Closed-walk bounds for the Γ-matrix Kitaev model on a modulated diamond lattice, K = (3, 2)

Spins 3/2, each with five anticommuting Hermitian matrices Γ that square to 1, sit on an infinite diamond lattice with a periodic pattern of couplings. Its 3D cell has six sites (A1 to A4, B1, B2), and A2(0,−1,0) is A2 shifted by (0,−1,0) cells. Each cell's twelve bonds form two symmetry classes:
class 1, K₁ = 3: A1–A2, A1–A2(0,−1,0), A3–A4, A3–A4(1,0,0) (making chains)
class 2, K₂ = 2: A1–B1, A1–B1(−1,0,0), A2–B2(0,0,−1), A2–B2(−1,0,−1), A3–B1, A3–B1(0,1,0), A4–B2, A4–B2(0,1,0) (making sheets)
A site uses a different Γ for each of its bonds in H = Σ K ΓᵢΓⱼ. Bound the ground-state energy per site, e, without assuming a flux sector.

Bounds are rounded outwards (lower ones down, upper ones up), and any percentage after “over” down; a tiny safety margin can shift even round values. Gaps come from the printed bounds.

Kitaev's mapping turns H into free Majorana fermions with conserved bond signs uᵢⱼ = −uⱼᵢ = ±1. For the best signs, e = −⟨|ε|⟩/2, averaged over the eigenvalues ε of Mᵢⱼ = iKuᵢⱼ. Row sums show |ε| ≤ 10. The moments μₙ = ⟨εⁿ⟩ count closed walks, and odd loops cancel against their reverses. Let w₁, w₂, w₃, w₄, w₅, w₆ be the mean product of iu around these loops, from −1 (π flux) to 1:
w₁: A1–A2–A1(0,1,0)–B1(0,1,0)–A3–B1, eight hexagons a cell
w₂: A1–A2–B2(0,0,−1)–A2(1,0,0)–A1(1,0,0)–B1, four hexagons a cell
w₃: A1–A2–A1(0,1,0)–B1(0,1,0)–A1(1,1,0)–A2(1,0,0)–A1(1,0,0)–B1, four octagons a cell
w₄: A1–A2–A1(0,1,0)–B1(0,1,0)–A3–A4–A3(−1,0,0)–B1(−1,0,0), four octagons a cell
w₅: A1–B1–A3–A4–B2–A4(0,−1,0)–A3(−1,−1,0)–B1(−1,0,0), eight octagons a cell
w₆: A1–B1–A3–B1(0,1,0)–A1(0,1,0)–B1(−1,1,0)–A3(−1,0,0)–B1(−1,0,0), two octagons a cell
With ΣK² = 26 at A1 and 16 at B1,
  μ₂ = 68/3
  μ₄ = 2764/3
  μ₆ = 131624/3 + 2304w₁ + 1152w₂
  μ₈ = 6767116/3 + 313344w₁ + 156672w₂ + 13824w₃ + 13824w₄ + 12288w₅ + (4096/3)w₆
  μ₁₀ = 364594808/3 + 30155520w₁ + 15077760w₂ + 2350080w₃ + 2350080w₄ + 2088960w₅ + (696320/3)w₆ + 2075520v
where −1 ≤ v ≤ 1 averages the 144 further loops a cell that 10 steps can trace.

Cauchy–Schwarz gives e ≥ −√μ₂/2 ≥ −2.3805. An even polynomial that touches t = |ε| from above at 3 and 7 uses more:
  53361 + 9223t² − 137t⁴ + t⁶ − 42000t = (t − 3)²(t − 7)²(121 + 20t + t²) ≥ 0.
Averaging gives 42000⟨|ε|⟩ ≤ 540203/3 + 2304w₁ + 1152w₂, which is at most 550571/3, at w₁ = 1 and w₂ = 1. So e ≥ −78653/36000 > −2.1849.

For a trial sector, take u = 1 along each bond as listed, but −1 on A3–A4 and A3–A4(1,0,0), repeated in every cell. Then w₁ = 1, w₂ = 1, w₃ = 1, w₄ = 1, w₅ = 1 and w₆ = 1, and this sector has μ₄ = 2764/3 and μ₆ = 141992/3. Hölder's inequality gives e ≤ −√(μ₂³/μ₄)/2 ≤ −1.7776, and polynomials under |ε| of degree 8, 12 and 32 give −1.9758, −2.0453 and −2.1039. An uncertified band sum is −2.1126.

Any even polynomial above |ε| on [0, 10] bounds e from below once every loop is given its worst flux. A linear program picks one of each degree, and Sturm's theorem checks it. The last two columns describe the uncertified optimum, and like the gap they use the loop relations.
degree | loop types | e ≥ | with loop relations | relative gap to −2.1039 | touches at t | w₁, w₂, w₃, w₄
2 | 0 | −2.3805 | −2.3805 | 13% | 4.8 | –
4 | 0 | −2.2715 | −2.2715 | 8.0% | 4.2, 10.0 | –
6 | 2 | −2.1807 | −2.1807 | 3.7% | 3.2, 7.4 | 1, 1
8 | 6 | −2.1703 | −2.1613 | 2.7% | 2.9, 6.9, 10.0 | 1, 1, 1, 1
10 | 19 | −2.1615 | −2.1408 | 1.8% | 2.4, 5.8, 8.4 | 1, 1, 1, 1
12 | 70 | −2.1615 | −2.1352 | 1.5% | 2.2, 5.5, 8.1, 10.0 | 1, 1, 1, 1
14 | 362 | −2.1615 | −2.1281 | 1.2% | 2.0, 4.8, 7.1, 8.8 | 1, 1, 1, 1
Two loops of type 1 merge into one of type 3, whose sign is their product. That relation requires 2w₁ − w₃ ≤ 1. Without the relations, the optimum at degree 8 has w₁ = 1 and w₃ = −1, which makes the left side 3.

The best lower bound is the table's entry for degree 14 with loop relations, from a separate polynomial that isn't printed. So −2.1281 ≤ e ≤ −2.1039. At degree 14 with the loop relations, w₁ ≤ −0.19 would force e ≥ −2.1035, so over 40% of those hexagons have zero flux; and w₂ ≤ −0.52 would force e ≥ −2.1034, so over 24% of those hexagons have zero flux. The 0.0242 between the bounds is too wide for this energy argument to fix the sign of w₁, w₂ or w₃. Only w₁, w₂ and w₃ were tested in this way.